H₅⁴⁺ as an irregular cluster: a lower bound from the local energy of a combination of Slater functions

An electron moves around these fixed nuclei, with positions (x, y, z) in bohr:
  1: charge 1 at (−0.7, −0.7, 0.2)
  2: charge 1 at (0.5, −0.6, −0.3)
  3: charge 1 at (0.3, 0.4, 0.6)
  4: charge 1 at (−1.3, 0.5, −0.3)
  5: charge 1 at (1.1, 0.4, −0.2)
E is the ground-state energy. In atomic units, without the constant repulsion between the nuclei, H = −∇²/2 + V, where V is the sum over the nuclei of −(charge)/(distance from the nucleus). Write Δ for ∇².
A variational calculation with many Gaussians gives E ≈ −3.5418 (computed). The task is to prove a lower bound without a basis set.

Terms that are alike share a coefficient, and are written as sums:
  Σ is over all the nuclei
  Σ_A is over nucleus 1
  Σ_B is over nucleus 2
  Σ_C is over nucleus 3
  Σ_K is over the pair (2, 5), 1.2 apart
  Σ_L is over the pair (3, 5), 1.1 apart
  Σ_N is over the pair (2, 3), 1.4 apart
  Σ_O is over the pair (1, 4), 1.4 apart
  Σ_P is over the pair (1, 3), 1.5 apart
  Σ_T is over the triple (2, 3, 5)
Inside a sum, a, b and d are the electron's distances from the first, second and third nucleus. So |∇a| = 1 and Δa = 2/a, and c = ∇a·∇b is the cosine of the angle between the directions to the two nuclei. Also r² = x² + y² + z².

For a positive function P, which may have cusps but no kink across a surface, the local energy of φ = P is
  W = Hφ/φ = V − ΔP/(2P).
For any state ψ, integration by parts gives ⟨ψ|H − W|ψ⟩ = ∫|∇ψ − ψ∇φ/φ|²/2 ≥ 0, so E ≥ inf W (Barta's inequality). If P is a linear combination of fixed functions, W ≥ a given bound is one linear constraint on the coefficients for each point, so the best bound comes from linear programs, and needs no integrals. Only a few constraints are active. Adding a multiple of f to P changes W at the rate ((V − W)f − Δf/2)/P. The sum of these rates, weighted by the active constraints' Lagrange multipliers, is the rate at which the best bound starts to change, so it gives the coefficient's sign. The exception is an f that outgrows P far away, as a negative coefficient would then make P negative. Limits are for ε → 0⁺. Where W diverges, the constraint is that its leading coefficient is not negative, and the rates are those of that coefficient. The rates use the printed coefficients. Multipliers and optimized values are only computed. The multipliers add up to 1, apart from those where W diverges, and negligible ones are left out. “Proved” means that P > 0 and W ≥ the bound were verified for all configurations by interval arithmetic on boxes, with 1/r as a coordinate far away, and with each pole bounded through its coefficient. Proved bounds are rounded down, and the gaps and their percentages come from the bounds and E as printed.

Far away, W tends to −k²/2 if P falls off as exp(−kr), so the bound can only approach E if k ≤ √(−2E) ≈ 2.66. Start with equal orbitals on all the nuclei, P = Σ(exp(−2.2a)). At a nucleus, W has a pole with coefficient 2.2/P minus the charge. For one nucleus of each kind:
  nucleus 1: P ≈ 1.142, coefficient 0.926
  nucleus 2: P ≈ 1.193, coefficient 0.844
  nucleus 3: P ≈ 1.184, coefficient 0.858
  nucleus 4: P ≈ 1.075, coefficient 1.047
  nucleus 5: P ≈ 1.173, coefficient 0.876
No pole is negative, and E ≥ −5.02 is proved, which leaves a gap of 1.5 to the computed E. W is lowest at (0, −0.1, 0), 0.77 from nucleus 2, which is constraint (1).

Each new term comes from a scan of simple ones, with exponents and constants sized from the variational calculation. Every candidate in turn is added, with all the coefficients roughly optimized, and is set aside if that fails or makes them very large. One of the rest is picked by how close its bound comes to the computed E, with a penalty for a long formula. The other candidates shown are sampled afterwards, favouring those that gain, but leaving out any that beat it or nearly tie. Pairs of the candidates shown are tried too, though some may be skipped. A pair is kept only if it looks clearly better than those tried that include the term picked and have no tiny coefficient. These tries are reported only when they are adopted.

Round 1. About 220 candidates are tried for a term βf, including these:
  f = Σ_O(exp(−1.1a − 2.2b)), Δf = Σ_O((−2.2/a − 4.4/b + 1.21(5 + 4c)) exp(−1.1a − 2.2b)).
  f = exp(−2.2√(2 + r²)), Δf = (4.84r²/(2 + r²) + 2.2r²/((2 + r²)√(2 + r²)) − 6.6/√(2 + r²)) exp(−2.2√(2 + r²)).
  f = Σ_N(ab exp(−2a − 2b)), Δf = Σ_N((2a/b + 2b/a − 8a − 8b + 2c + 8ab − 4ac − 4bc + 8abc) exp(−2a − 2b)).
  f = Σ_K(exp(−2.2b)/(3 + a)), Δf = Σ_K((−4.4/(b(3 + a)) + 4.84/(3 + a) − 2/(a(3 + a)²) + 4.4c/(3 + a)² + 2/(3 + a)³) exp(−2.2b)).
With all the coefficients optimized again:
  f | rate at (1) | best β | bound
  Σ_O(exp(−1.1a − 2.2b)) | −0.031 | −0.89 | −4.99
  exp(−2.2√(2 + r²)) | 0.17 | 24 | −4.37
  Σ_N(ab exp(−2a − 2b)) | 0.14 | 10 | −4.54
  Σ_K(exp(−2.2b)/(3 + a)) | −0.019 | −1.4 | −4.99
Keep exp(−2.2√(2 + r²)), so that P = Σ(exp(−2.2a)) + β exp(−2.2√(2 + r²)).
With β = 20, E ≥ −4.38 is proved, which leaves a gap of 0.84.
At the optimum, the active constraint is:
  (1) (0.78, 0.16, 0.01), 0.45 from nucleus 5: multiplier 1

Round 2. About 220 candidates are tried for a term γf, including these:
  f = Σ_A(a³ exp(−2.2a)), Δf = Σ_A((12a − 17.6a² + 4.84a³) exp(−2.2a)). It outgrows P far away, so γ ≥ 0.
  f = x² exp(−4√(1 + r²)), Δf = (2 + 16r²x²/(1 + r²) + 4r²x²/((1 + r²)√(1 + r²)) − 28x²/√(1 + r²)) exp(−4√(1 + r²)).
  f = Σ_B(a exp(−2.2a)), Δf = Σ_B((2/a − 8.8 + 4.84a) exp(−2.2a)). It outgrows P far away, so γ ≥ 0.
  f = Σ_B(exp(−2.2a)/(3 + a)), Δf = Σ_B((−4.4/(a(3 + a)) + 4.84/(3 + a) − 2/(a(3 + a)²) + 4.4/(3 + a)² + 2/(3 + a)³) exp(−2.2a)).
  f = Σ_T(exp(−0.74a − 0.74b − 0.74d)).
  f = Σ_P(exp(−0.44a − 1.76b)), Δf = Σ_P((−0.88/a − 3.52/b + 0.1936(17 + 8c)) exp(−0.44a − 1.76b)).
  f = Σ_B(exp(−2.2a)/(1 + a)), Δf = Σ_B((−4.4/(a(1 + a)) + 4.84/(1 + a) − 2/(a(1 + a)²) + 4.4/(1 + a)² + 2/(1 + a)³) exp(−2.2a)).
With all the coefficients optimized again:
  f | rate at (1) | best γ | bound
  Σ_A(a³ exp(−2.2a)) | −0.057 | no gain (meaning under about 1% of what is left to gain)
  x² exp(−4√(1 + r²)) | 0.012 | 20 | −4.16
  Σ_B(a exp(−2.2a)) | 0.0027 | no gain
  Σ_B(exp(−2.2a)/(3 + a)) | −0.045 | −0.45 | −4.36
  Σ_T(exp(−0.74a − 0.74b − 0.74d)) | 0.34 | 1.2 | −4.04
  Σ_P(exp(−0.44a − 1.76b)) | −0.074 | −0.31 | −4.35
  Σ_B(exp(−2.2a)/(1 + a)) | −0.13 | −0.17 | −4.36
Keep Σ_T(exp(−0.74a − 0.74b − 0.74d)), so that P = Σ(exp(−2.2a)) + β exp(−2.2√(2 + r²)) + γ Σ_T(exp(−0.74a − 0.74b − 0.74d)).
With γ = 1.2 and β = 20, E ≥ −4.05 is proved, which leaves a gap of 0.51.
At the optimum, the active constraints are:
  (1) (−0.3, −0.6, 0.1), 0.42 from nucleus 1: multiplier 0.72
  (2) (0.7, 0.3, 0.1), 0.51 from nucleus 5: multiplier 0.15
  (3) (0.3, −0.44, −0.1), 0.32 from nucleus 2: multiplier 0.13

Round 3. So far k = 2.2. Try other values in P = Σ(exp(−ka)) + β exp(−k√(2 + r²)) + γ Σ_T(exp(−ka/3 − kb/3 − kd/3)), with k/3 rounded up to two digits, optimizing the coefficients for each:
  k = 1.9: −4.192
  k = 2.1: −4.085
  k = 2.2: −4.038
  k = 2.3: −4.006
  k = 2.5: −4.007
  k = 2.6: −4.053
Keep k = 2.3, so that P = Σ(exp(−2.3a)) + β exp(−2.3√(2 + r²)) + γ Σ_T(exp(−0.77a − 0.77b − 0.77d)).
With γ = 1.3 and β = 25, E ≥ −4.01 is proved, which leaves a gap of 0.47.
At the optimum, the active constraints are:
  (1) (−0.3, −0.6, 0.1), 0.42 from nucleus 1: multiplier 0.79
  (2) (0.7, 0.3, 0.2), 0.57 from nuclei 3 and 5: multiplier 0.21

Round 4. About 220 candidates are tried for a term δf, including these:
  f = Σ_L((a² − b²) exp(−6a)), Δf = Σ_L((−36a + 12b²/a + 36a² − 36b² + 24bc) exp(−6a)).
  f = Σ_K(exp(−2.3a)/(3 + b)), Δf = Σ_K((−4.6/(a(3 + b)) + 5.29/(3 + b) − 2/(b(3 + b)²) + 4.6c/(3 + b)² + 2/(3 + b)³) exp(−2.3a)).
  f = z² exp(−4√(2 + r²)), Δf = (2 + 16r²z²/(2 + r²) + 4r²z²/((2 + r²)√(2 + r²)) − 28z²/√(2 + r²)) exp(−4√(2 + r²)).
  f = Σ_C(exp(−2.3a)), Δf = Σ_C((5.29 − 4.6/a) exp(−2.3a)).
  f = Σ_L((a² − b²) exp(−4a)), Δf = Σ_L((−24a + 8b²/a + 16a² − 16b² + 16bc) exp(−4a)).
  f = y exp(−2.3√(2 + r²))/(2 + r²), Δf = (−11.5y/((2 + r²)√(2 + r²)) − 10y/(2 + r²)² + 5.29r²y/(2 + r²)² + 11.5r²y/((2 + r²)²√(2 + r²)) + 8r²y/(2 + r²)³) exp(−2.3√(2 + r²)).
With all the coefficients optimized again:
  f | rates at (1), (2) | weighted sum | best δ | bound
  Σ_L((a² − b²) exp(−6a)) | 0.0075, 0.28 | 0.065 | no gain
  Σ_K(exp(−2.3a)/(3 + b)) | −0.037, −0.026 | −0.035 | no gain
  z² exp(−4√(2 + r²)) | −0.0013, −0.00083 | −0.0012 | −76 | −3.92
  Σ_C(exp(−2.3a)) | −0.093, −0.024 | −0.079 | −0.12 | −4.00
  Σ_L((a² − b²) exp(−4a)) | 0.040, 0.60 | 0.16 | no gain
  y exp(−2.3√(2 + r²))/(2 + r²) | −0.013, 0.0040 | −0.0094 | −12 | −3.95
Keep z² exp(−4√(2 + r²)), so that P = Σ(exp(−2.3a)) + β exp(−2.3√(2 + r²)) + γ Σ_T(exp(−0.77a − 0.77b − 0.77d)) + δz² exp(−4√(2 + r²)).
With δ = −80, γ = 1.5 and β = 26, E ≥ −3.93 is proved, which leaves a gap of 0.39.

So far, P = Σ(exp(−2.3a)) + 26 exp(−2.3√(2 + r²)) + 1.5 Σ_T(exp(−0.77a − 0.77b − 0.77d)) − 80z² exp(−4√(2 + r²))
gives E ≥ −3.93. The gap is 11% of the binding energy, −E.

The search went further. Those steps are left out, as each gained little or was not proved, but they did lead to a better bound. The best one proved is E ≥ −3.9, which leaves a gap of 0.36, and comes from
  P = Σ(exp(−2.3a)) + 22.6 exp(−2.3√(2 + r²)) + 2 Σ_T(exp(−0.77a − 0.77b − 0.77d)) − 60z² exp(−4√(2 + r²)) + 0.1 Σ_P((a² − b²) exp(−4a)).